Bazley's bounds for two particles on a sphere around a magnetic monopole, with Lorentzian repulsion

Two charged particles on a sphere that is pierced evenly by six flux quanta have H = ½(π₁² + π₂²) + V, with V = 80/(1 + r²) along the chord r, for unit radius. The π are kinetic momenta, every Landau level is kept, and there is no Zeeman term. E is the lowest level with total angular momentum 0, whose states are spatially symmetric.

Bounds are rounded outwards (lower ones down, upper ones up). Gaps come from the printed numbers.

Write the state as f(r) times the free state in the lowest Landau level. On f, H = 3 + K + V, and means ⟨…⟩ have the weight r¹³ on [0, 2]. Here Krᵏ = ¼k(k + 14) rᵏ − k(k + 12) rᵏ⁻², so Kr² = −28 + 8r² and Kr⁴ = −64r² + 18r⁴. ⟨Krᵏ⟩ = 0 gives ⟨r²⟩ = 7/2, ⟨r⁴⟩ = 112/9, ⟨r⁶⟩ = 224/5, ⟨r⁸⟩ = 1792/11 and ⟨r¹⁰⟩ = 1792/3.

K has eigenfunctions f₀ = 1, f₁ = 1 − (2/7)r² and f₂ = 1 − (9/14)r² + (45/448)r⁴, at 0, 8 and 18, and ⟨f₁²⟩ = ⟨1 − (4/7)r² + (4/49)r⁴⟩ = 1 − 2 + 64/63 = 1/63 and ⟨f₂²⟩ = ⟨1 − (9/7)r² + (963/1568)r⁴ − (405/3136)r⁶ + (2025/200704)r⁸⟩ = 1 − 9/2 + 107/14 − 81/14 + 2025/1232 = 1/1232. If P projects on the first n, Schwarz's inequality gives Bazley's V ≥ P(PV⁻¹P)⁻¹P. K plus this smaller operator is an n × n matrix with all other levels untouched, so its levels are lower bounds. V⁻¹ = (1 + r²)/80 needs
⟨f₀|1 + r²|f₀⟩ = ⟨1 + r²⟩ = 1 + 7/2 = 9/2
⟨f₀|1 + r²|f₁⟩ = ⟨1 + (5/7)r² − (2/7)r⁴⟩ = 1 + 5/2 − 32/9 = −1/18
⟨f₁|1 + r²|f₁⟩ = ⟨1 + (3/7)r² − (24/49)r⁴ + (4/49)r⁶⟩ = 1 + 3/2 − 128/21 + 128/35 = 13/210
⟨f₀|1 + r²|f₂⟩ = ⟨1 + (5/14)r² − (243/448)r⁴ + (45/448)r⁶⟩ = 1 + 5/4 − 27/4 + 9/2 = 0
⟨f₁|1 + r²|f₂⟩ = ⟨1 + (1/14)r² − (2021/3136)r⁴ + (801/3136)r⁶ − (45/1568)r⁸⟩ = 1 + 1/4 − 2021/252 + 801/70 − 360/77 = −8/3465
⟨f₂|1 + r²|f₂⟩ = ⟨1 − (2/7)r² − (1053/1568)r⁴ + (1521/3136)r⁶ − (23895/200704)r⁸ + (2025/200704)r¹⁰⟩ = 9/3080.
Normalized, V⁻¹ ≈ [[0.05625, −0.005512, 0], [−0.005512, 0.04875, −0.008040], [0, −0.008040, 0.04500]], which is inverted before rounding.
n = 1 gives the level 80/(9/2) ≈ 17.778, but f₁ stays at 8, so only E − 3 ≥ 8.
For n = 2, inverting and adding K gives [[17.977, 2.033], [2.033, 28.743]], with lowest eigenvalue 23.36 − √(5.383² + 2.033²) ≈ 17.606 < 18, so E − 3 ≥ 17.605.
For n = 3, inverting and adding K gives [[17.9831, 2.0950, 0.3743], [2.0950, 29.3797, 3.8200], [0.3743, 3.8200, 40.9048]], with lowest eigenvalue 17.606 < 30, so E − 3 ≥ 17.606.

Rayleigh–Ritz in the same functions gives upper bounds. Here are the bounds on E − 3, with gaps relative to V's shift of this level, about 17.6.
n | lower | upper | gap
1 | 8.000 | 17.984 | 57%
2 | 17.6059 | 17.6104 | 0.026%
4 | 17.60605298771 | 17.60605298818 | 2.7×10⁻⁹%
Altogether 20.60605298771 ≤ E ≤ 20.60605298818.